Certified correlations of the spin-½ Heisenberg chain with a field along z and a field along x

Each site n ∈ ℤ has a spin Sₙ of length ½ (ħ = 1), and

H = Σₙ [Sₙ·Sₙ₊₁ − 0.25 (Sᶻₙ + Sˣₙ)].

Bound the mean of O = Sˣₙ, averaged over n, in every ground state, and then other correlations.

Bounds, including those on probabilities, are rounded outwards (lower ones down, upper ones up). Widths and probabilities come from the printed bounds.

The spectrum of O runs from −0.5 to 0.5. A matrix-product state of bond dimension χ = 48 has energy at most U = −0.4503 per site. A ground state of H is a trial state for H + tΣₙO, so if that operator's energy is at least L(t), then t⟨O⟩ ≥ L(t) − U.

For t = 1, that operator is the sum of the translates of

K = 0.27 S₁·S₂ + 0.46 S₂·S₃ + 0.27 S₃·S₄ − 0.04 Sᶻ₁ − 0.085 Sᶻ₂ − 0.085 Sᶻ₃ − 0.04 Sᶻ₄ + 0.11 Sˣ₁ + 0.265 Sˣ₂ + 0.265 Sˣ₃ + 0.11 Sˣ₄.

The lowest of the 16 levels of K is −0.5142. So ⟨O⟩ ≥ (−0.515 + 0.4503)/1 ≥ −0.065.

For t = −1, take

K = 0.3 S₁·S₂ + 0.4 S₂·S₃ + 0.3 S₃·S₄ − 0.04 Sᶻ₁ − 0.085 Sᶻ₂ − 0.085 Sᶻ₃ − 0.04 Sᶻ₄ − 0.16 Sˣ₁ − 0.465 Sˣ₂ − 0.465 Sˣ₃ − 0.16 Sˣ₄.

The lowest of the 16 levels of K is −0.5757. So ⟨O⟩ ≤ (−0.576 + 0.4503)/(−1) ≤ 0.126.

Averaged over translations, any state's density matrix on S₁…S₆ has equal marginals on its first and last five spins. Minimizing the energy over all such matrices, at round values of t picked with hindsight from the optimization below, gives:

t | L(t) | ⟨O⟩
−1 | −0.566 | ≤ 0.116
−0.5 | −0.496 | ≤ 0.092
−0.2 | −0.4748 | ≤ 0.123
0.2 | −0.4672 | ≥ −0.085
0.5 | −0.469 | ≥ −0.038
1 | −0.496 | ≥ −0.046

With t optimized for each side, and shown rounded, the interval closes as follows. Each row rests on separate certificates, which are not printed. Widths are fractions of the operator's spectral range.

cluster | L(0) | best t (lower, upper) | ⟨O⟩ | width | time
S₁S₂ | −0.75001 | 2.23, −1.734 | −0.135 to 0.173 | 31% | 0.03 s
S₁S₂S₃ | −0.510 | 0.84, −1.73 | −0.098 to 0.173 | 27% | 0.03 s
S₁…S₄ | −0.50001 | 0.947, −0.72 | −0.063 to 0.117 | 18% | 0.06 s
S₁…S₅ | −0.473 | 0.53, −0.85 | −0.045 to 0.113 | 16% | 0.08 s
S₁…S₆ | −0.469 | 0.60, −0.509 | −0.034 to 0.090 | 12% | 0.3 s

Without any U, S₁…S₆ allows −0.5 to 0.5; with U = −0.265 (χ = 1), −0.197 to 0.271; with U = −0.436 (χ = 2), −0.056 to 0.116; with U = −0.4484 (χ = 4), −0.037 to 0.094.

The same method bounds other means. The last two columns, from the density matrix that gives L(0) and from the trial state, are uncertified.

operator | spectral range | proved on S₁…S₆ | width | at L(0) | trial state
Sₙ·Sₙ₊₁ | 1 | −0.468 to −0.414 | 5.4% | −0.461 | −0.436
Sᶻₙ | 1 | −0.034 to 0.090 | 12% | 0.015 | 0.029
Sˣₙ | 1 | −0.034 to 0.090 | 12% | 0.015 | 0.029
SˣₙSˣₙ₊₁ | 0.5 | −0.193 to −0.111 | 16% | −0.153 | −0.144
SᶻₙSᶻₙ₊₁ | 0.5 | −0.193 to −0.111 | 16% | −0.153 | −0.144
SʸₙSʸₙ₊₁ | 0.5 | −0.194 to −0.115 | 16% | −0.155 | −0.148
SˣₙSˣₙ₊₂ | 0.5 | 0.0004 to 0.139 | 28% | 0.064 | 0.058
SᶻₙSᶻₙ₊₂ | 0.5 | 0.0004 to 0.139 | 28% | 0.064 | 0.058
SʸₙSʸₙ₊₂ | 0.5 | 0.001 to 0.141 | 28% | 0.069 | 0.063

These averages over n have consequences. The spins Sₙ and Sₙ₊₁ are entangled for at least some n, as −0.414 < −0.25, the limit for separable states, and form a singlet with mean probability 66.4 to 71.8%. The signs of ⟨Sᶻₙ⟩ and ⟨Sˣₙ⟩ stay open.